Lower bounds from spin-reflection positivity for a C₁₄H₁₄ non-Kekulé diradical with one hexagon in the Pariser–Parr–Pople model

The molecule is C₁₄H₁₄, with the SMILES [CH2]C(=C)C(C=C)=C1C=CC([CH2])=CC1=C. Its 14 carbons, numbered in that order, have one π orbital each, and the 14 bonds are 1–2–3, 4–5–6, 7–8–9–10–11, 12–13–14, 2–4, 4–7, 7–13 and 10–12. The Hamiltonian is H = −t Σ hᵢⱼ + U Σ nᵢ↑nᵢ↓ + Σ Vᵢⱼ(nᵢ − 1)(nⱼ − 1), where hᵢⱼ = Σσ (c†ᵢσ cⱼσ + h.c.) hops along a bond. Here t = 2.4 eV and U = 8 eV. The geometry is idealized as flat, with bonds of 1.4 Å, regular rings, radial bonds from the rings and 120° angles in the chains; 1–2–4–5, 7–4–5–6 and 2–4–7–13 are trans. The last sum has each pair of atoms once. At r Å apart, Vᵢⱼ is the screened form U/(2√(1 + 0.6117r²)) rounded to 0.01 eV, which at the shortest distances gives 2.70 eV at 1.40 Å, 1.87 eV at 2.42 Å and 1.66 eV at 2.80 Å.

E(M) is the lowest energy of this finite lattice model with 14 π electrons and Sᶻ = M, that is, with total spin at least M. We certify these energies and the spin gap.

Bounds are rounded outwards (lower ones down, upper ones up), unless marked ≈. Differences and percentages come from the printed numbers.

Atoms 1, 3, 4, 6, 8, 10 and 13 form one sublattice, against seven in the other, and we start from half the difference, M = 0. Exchange particles and holes for the down spins, with a sign on one sublattice. A state becomes a 3432×3432 matrix W, indexed by the occupations a of seven up electrons and b of seven down holes. H acts as L(W) = TW + WT + D∘W, where T is the spinless hopping, ∘ multiplies entries, and D(a, b) = ½Σᵢⱼ Vᵢⱼ(aᵢ − bᵢ)(aⱼ − bⱼ) with Vᵢᵢ = 8 eV. Moving one electron from atom 1 to 2 costs D = 8 − 2.7 = 5.3 eV. The matrix V has no eigenvalue below 4.57 eV, so the cross term −a·Vb is minus a Gram matrix.

Replacing a Hermitian W by |W| can't raise that term and changes no other, so some lowest state has W₀ ⪰ 0 (Lieb). If W ≻ 0 and L(W) ⪰ eW, then E(0) tr(W₀W) = tr(W₀L(W)) ≥ e tr(W₀W). This matrix form of Barta's bound needs only 3432×3432 factorizations for 11,778,624 amplitudes. The Hückel levels are ±5.637, ±4.641, ±3.394, ±2.916, ±2.613, ±0.692 and 0 (twice) eV. W = 1 has L(W) = 2T, so the lowest seven give e ≈ 2×(−19.893) = −39.786 eV. The best determinant found gives −23.34438 eV and a converged Lanczos vector −25.32494 eV. Errors below are measured from the latter, as shares of the correlation energy between the two, 1.98056 eV.

The matrix exp(−βT) is a projected spin-density-wave state, and multiplying its entries by exp(−gD), a Jastrow factor, keeps it positive (β and g are in 1/eV). With tr W² = 1 and δ = 10⁻⁷ added to the diagonal, the largest e and the Rayleigh quotient bracket E(0) (a dash is below −100):

β | g = 0 | g = 0.05 | g = 0.07
0.4 | [–, −23.7] | [−27.1, −24.0] | [−27.2, −23.6]
0.7 | [–, −23.1] | [−46, −24.86] | [−31.9, −25.01]
2 | [–, −21.9] | [−100, −24.2] | [−80, −24.71]

The best lower bound here, at β = 0.4 and g = 0.05, errs by 90%, and the best upper bound, at β = 0.7 and g = 0.07, by 16%. Lanczos vectors grown from W = 1 needn't be positive, so δ is tuned for their lower bounds.

steps | least eigenvalue of W | δ | E(0) ≥ | error | E(0) ≤ | error
8 | −0.006 | 0.1 | −28.60 | 165% | −24.654 | 34%
16 | −0.001 | 0.003 | −30.67 | 270% | −25.280 | 2.3%
32 | −6×10⁻⁵ | 0.001 | −26.29 | 49% | −25.32487 | 0.0035%

After 372 Lanczos steps, W's eigenvalues begin 0.572, 0.571, 0.195, 0.195 and 0.194, and 16 of the 3432 are below 10⁻⁷. With δ = 10⁻⁹ it proves −25.32495 ≤ E(0) ≤ −25.32494 eV, in 440 s. Other sectors go the same way.

M | size of W | free electrons | E(M) ≥ | E(M) ≤ | E(M) − E(M − 1)
0 | 3432 | −39.786 | −25.3250 | −25.3249 | –
1 | 3003 | −39.786 | −25.2583 | −25.2582 | [0.0666, 0.0668]
2 | 2002 | −38.402 | −24.6288 | −24.6287 | [0.6294, 0.6296]
3 | 1001 | −33.176 | −21.2061 | −21.2060 | [3.4226, 3.4228]
4 | 364 | −27.344 | −17.5441 | −17.5440 | [3.6619, 3.6621]
5 | 91 | −20.556 | −12.8605 | −12.8604 | [4.6835, 4.6837]
6 | 14 | −11.274 | −6.9648 | −6.9647 | [5.8956, 5.8958]
7 | 1 | 0.000 | 0.0000 | 0.0000 | [6.9647, 6.9648]

So the ground state is a singlet, and the lowest state of higher spin is 0.0666 to 0.0668 eV above it, against 0.000 eV for free electrons.